The saturation field of a spin-½ Heisenberg strip with two sites, two triangles and four squares per cell

Each cell n ∈ ℤ has spins aₙ and bₙ of length ½ (ħ = 1), and

H = H₀ − h Sᶻ_total, with H₀ = Σₙ [aₙ·bₙ + aₙ·aₙ₊₁ + bₙ·bₙ₊₁ + aₙ·bₙ₊₁ + bₙ·aₙ₊₂].

Bracket h_sat, the least h at which the polarized state is a ground state.

Upper bounds are rounded up.

The polarized state has ⟨H₀⟩ = 1.25 per cell. A magnon (one spin lowered by a step) of momentum k costs an eigenvalue of h + T, where the Hermitian matrix T has

T_aa = −2.5 + cos k, T_bb = −2.5 + cos k, T_ab = 0.5 (1 + e^(ik) + e^(−2ik)).

With u = cos k, det(h + T) = h² + 2uh − 5h − 2u³ − 4u + 6. This is h(h − 3) at k = 0 and (h − 4)(h − 3) at k = π. Over all k, the largest root in h occurs at k ≈ 0.818π. Below it a magnon lowers the energy, so h_sat ≥ h₁ = (89 + 4√31)/27 ≈ 4.12115.

For each spin let ν = ½ − Sᶻ and β = S⁺. Then, summing the quadratic form over sites, H = const + β†(h + T)β + V, with

V = Σₙ [ν(aₙ)ν(bₙ) + ν(aₙ)ν(aₙ₊₁) + ν(bₙ)ν(bₙ₊₁) + ν(aₙ)ν(bₙ₊₁) + ν(bₙ)ν(aₙ₊₂)].

Every part is nonnegative at h₁, so h_sat = h₁ exactly.

For comparison, H is the sum of the translates of

K = (1/2) (a₁·b₁ + a₂·b₂ + a₁·a₂ + a₂·a₃) + b₁·b₂ + a₁·b₂ + b₁·a₃ − h[(1/3) (aᶻ₁ + aᶻ₂ + aᶻ₃) + (1/2) (bᶻ₁ + bᶻ₂)],

whose polarized state lies below all its states with 1, 2, 3 and 4 magnons beyond h ≈ 4.262, 3.658, 2.486 and 1.268 respectively (no larger number needs more than the highest of these), so h_sat ≤ 4.262. Adding to K the best terms that cancel between translates gives 4.12116.

With coupling g on bₙ·aₙ₊₂, the cluster a₁…a₄ confirms each h₁ as h_sat to 0.00001:

g | h₁ | reached at
−1 | 3 | k = π
0.25 | 3.3724 | k ≈ 0.825π
0.5 | (325 + 25√7)/108 ≈ 3.6217 | k ≈ 0.821π
1.5 | 4.6209 | k ≈ 0.817π
2 | 5.1208 | k ≈ 0.816π
3 | (350 + 25√34)/81 ≈ 6.1207 | k ≈ 0.815π